Temple and Lehmann bounds for a power-law potential in the s wave

In the continuum in three dimensions, H = −∇² + V(r) (ħ = 1, mass ½), with V(r) = r^(5/3). Bound the lowest level E with ℓ = 0, using N-term polynomials in r times r e^(−1.25r) or in r² times r e^(−0.4r²) as reduced radial functions. Errors are relative to the kinetic energy.

Bounds are rounded outwards (lower ones down, upper ones up), and Temple's parameter ρ is rounded down. Errors and the gap come from the printed numbers.

Temple's bound, E ≥ ⟨H⟩ − σ²/(ρ − ⟨H⟩) with σ² = ⟨H²⟩ − ⟨H⟩², follows from (H − E)(H − ρ) ≥ 0. It needs a ρ above ⟨H⟩ and no higher than the rest of this sector's spectrum. Interval arithmetic shows V ≥ 25.176 − 0.00032076/sinh²(0.18r) − 25.031916 sech²(0.18r). That Pöschl–Teller potential, a constant plus α²s(s − 1)/sinh²(αr) − α²b(b + 1) sech²(αr) with α = 0.18, s = 0.99 and b = 27.3, adds −α²(b − s − 2n)² to that constant for n nodes. It therefore has its second level at 25.176 − (0.18·24.31)² ≈ 6.028, so take ρ = 6. For reference, node counting gives 2.81230076 < E < 2.81230077, with a kinetic energy near 1.28. The tables give the N-term Ritz upper bound, that state's variance and Temple bound, and Lehmann's lower bound. Brackets give errors from the middle of the node count's interval.

For u = r e^(−1.25r), Hu/u = 2.5/r − 1.5625 + r^(5/3). ⟨1/r⟩ = 5/4 = 1.25 and ⟨r^(5/3)⟩ ≈ 1.59732, so ⟨H⟩ ≈ 3.15982. The square is 6.25/r² − 7.8125/r + 2.44140625 + 5r^(2/3) − 3.125r^(5/3) + r^(10/3), so ⟨H²⟩ ≈ 19.5313 − 9.7656 + 2.4414 + 5.4454 − 4.9916 + 5.0461 ≈ 17.707 and σ² ≈ 7.723. Temple subtracts 7.723/2.840 ≈ 2.719.
With u normalized and ru added, the matrices of 1, H and H² are S ≈ [[1, 1.2], [1.2, 1.92]], H ≈ [[3.15982, 3.60666], [3.60666, 7.75842]] and G ≈ [[17.707, 8.38479], [8.38479, 44.4932]]. From the unrounded entries, Ritz's equation is λ² − 10.7694λ + 23.9734 ≈ 0. Lehmann's bound, the best Temple bound in the span, is the root below ρ of det(G − ρH − λ(H − ρS)), here λ² − 38.0106λ + 77.6845 ≈ 0.
N | Ritz | its σ² | its Temple bound | Lehmann
1 | 3.16 (27%) | 7.72 | 0.44 (185%) | 0.44 (185%)
2 | 3.15 (26%) | 5.92 | 1.07 (136%) | 2.16 (51%)
3 | 2.881 (5.4%) | 0.736 | 2.64 (13%) | 2.728 (6.6%)
4 | 2.829 (1.3%) | 0.970 | 2.52 (23%) | 2.750 (4.9%)
6 | 2.8182 (0.46%) | 0.182 | 2.760 (4.1%) | 2.8024 (0.77%)
8 | 2.81292 (0.048%) | 0.0769 | 2.788 (1.9%) | 2.8083 (0.31%)
At N = 8 (70 ms), the Ritz state's innermost 1% of probability carries 85% of σ², and its outermost 1% carries 3%.

For u = r e^(−0.4r²), Hu/u = 2.4 + r^(5/3) − 0.64r². ⟨r^(5/3)⟩ ≈ 1.618056 and ⟨r²⟩ = 15/8 = 1.875, so ⟨H⟩ ≈ 2.818056. The square is 5.76 + 4.8r^(5/3) − 3.072r² + r^(10/3) − 1.28r^(11/3) + 0.4096r⁴, so ⟨H²⟩ ≈ 5.760000 + 7.766670 − 5.760000 + 3.838197 − 6.040744 + 2.400000 ≈ 7.96412 and σ² ≈ 0.02268. Temple subtracts 0.02268/3.182 ≈ 0.007128.
Adding r²u gives S ≈ [[1, 1.875], [1.875, 5.85938]], H ≈ [[2.81806, 5.46933], [5.46933, 24.8201]] and G ≈ [[7.96412, 16.5694], [16.5694, 120.459]]. From the unrounded entries, Ritz's equation is λ² − 8.884133λ + 17.07987 ≈ 0. Lehmann's is λ² − 9.144325λ + 17.80274 ≈ 0.
N | Ritz | its σ² | its Temple bound | Lehmann
1 | 2.8181 (0.45%) | 0.0227 | 2.8109 (0.11%) | 2.8109 (0.11%)
2 | 2.81355 (0.098%) | 0.00856 | 2.8108 (0.12%) | 2.8109 (0.11%)
3 | 2.812454 (0.012%) | 0.00164 | 2.81193 (0.029%) | 2.81197 (0.026%)
4 | 2.812340 (0.0031%) | 0.000558 | 2.81216 (0.011%) | 2.81216 (0.011%)
6 | 2.8123059 (0.00040%) | 0.000116 | 2.812269 (0.0025%) | 2.812269 (0.0025%)
8 | 2.8123021 (0.00010%) | 0.0000400 | 2.812289 (0.00092%) | 2.812289 (0.00092%)
At N = 8 (90 ms), the Ritz state's innermost 1% of probability carries 30% of σ², and its outermost 1% carries 14%.

With ρ = 6, the tables give at best 2.812289 ≤ E ≤ 2.8123021, a gap of 0.0010%.